Stretching zero-point energy of KrHKr⁺

Consider the 2 bonds of KrHKr⁺, leaving out all other motion: 1 and 2 are Kr–H (1.685 Å, a = 1.75 Å⁻¹). With Δrᵢ a bond's extension and aᵢ its Morse parameter, let xᵢ = aᵢΔrᵢ ∈ ℝ, pᵢ = −i∂/∂xᵢ and yᵢ = 1 − exp(−xᵢ). Wilson's kinetic matrix and B3LYP/def2-TZVPP force constants, rounded and without couplings under 0.4%, give symmetric matrices g and f. In cm⁻¹, H = p·gp + y·fy, with

p·gp = 51.84(p₁² + p₂²) − 102.5p₁p₂,
y·fy = 9167(y₁² + y₂²) + 12730y₁y₂.

Bound its lowest eigenvalue E. All claims are about this model, not about experiment.

Bounds, including any figure marked "at least" or "at most", are rounded outwards (lower ones down, upper ones up); within lower bounds, ε and d·η/2 are rounded up, and the bonds' energies down, while the full N is shrunk slightly. The percentages below come from the printed numbers.

Uncoupled, each bond would be a Morse oscillator with energy √(gᵢᵢfᵢᵢ) − gᵢᵢ/4, in all 2·676.400 = 1352.800. Since |2gᵢⱼpᵢpⱼ| ≤ ε(gᵢᵢpᵢ² + gⱼⱼpⱼ²) for ε = |gᵢⱼ|/√(gᵢᵢgⱼⱼ), and likewise for f, paying for the cross terms leaves the shares (0.011, 0.011) of the gᵢᵢ and (0.305, 0.305) of the fᵢᵢ. So E ≥ 2·39.78 = 79.56, and with one quantum in bond 1 the next level is at least 158.28.

Completing a square with any vector field F(x) gives p·gp ≥ div F − F·g⁻¹F. Take F = N(y − η) for a matrix N with diagonal d, so that div F = Σdᵢ(1 − yᵢ), and put η = f⁻¹d/2. What remains is a quadratic form, and

E ≥ tr N − d·η/2 whenever f − Nᵀg⁻¹N ⪰ 0.

For N = diag(95.7, 95.7) that matrix has the pivots 1360, 18.2, and E ≥ 191.4 − 0.30. The choice N = √(gf) makes the matrix vanish. Its trace is half the sum of the harmonic frequencies 191.5, 1074.9, which before their rounding is at least 633.18. It has d = (316.59, 316.59) and η = (0.0102, 0.0102), whose unrounded values give d·η/2 ≤ 3.23. A rounded version that passes the test exactly is N = [316.58, −220.86; −220.86, 316.58], which gives 629.9.

From above, take the product of exp(−bᵢ(1 − mᵢ)xᵢ + bᵢyᵢ), with b = (13.3, 13.3) and means ⟨y⟩ = m = (0.0222, 0.0222). Its energy is 674.17 (kinetic) + 673.95 (variances) + 15.31 (m·fm). Ritz's method multiplies it by polynomials in y. Each distance below is to the best opposite bound, 629.95 or 657.4, relative to the anharmonic correction 3.23.

method | bound | distance | time
N diagonal | ≥ 191.10 | 14400% | 20 ms
N full (4 entries) | ≥ 629.95 | 850% | 2 ms
degree 0 (1 function) | ≤ 1363.5 | 22700% | 10 ms
degree 2 (6 functions) | ≤ 957.6 | 10100% | 10 ms
degree 4 (15 functions) | ≤ 834.3 | 6330% | 10 ms
degree 6 (28 functions) | ≤ 776.7 | 4540% | 10 ms
degree 8 (45 functions) | ≤ 733.9 | 3220% | 10 ms
degree 12 (91 functions) | ≤ 692.6 | 1940% | 20 ms
degree 16 (153 functions) | ≤ 675.9 | 1420% | 20 ms
degree 24 (325 functions) | ≤ 662.9 | 1020% | 30 ms
degree 40 (861 functions) | ≤ 657.4 | 850% | 50 ms

Temple's inequality cannot start, since 158.28 is 499 below the trial energy. So 629.95 ≤ E ≤ 657.4 for KrHKr⁺, and the uncoupled value is too high by at least 690.

Relative to the diagonal, bonds 1 and 2 are coupled by −0.989 in g and 0.694 in f, and their y's have correlation −0.896 in the Ritz state. Ignoring it costs at most 470 from below (N diagonal) and at most 740 from above (a product).

Gaps and ratios use the printed bounds unless stated. Intermediate decimals and uncertified values are each rounded from full precision. The final lower bound is that of the full N, kept to eight decimals. The rounded N that is printed proves less.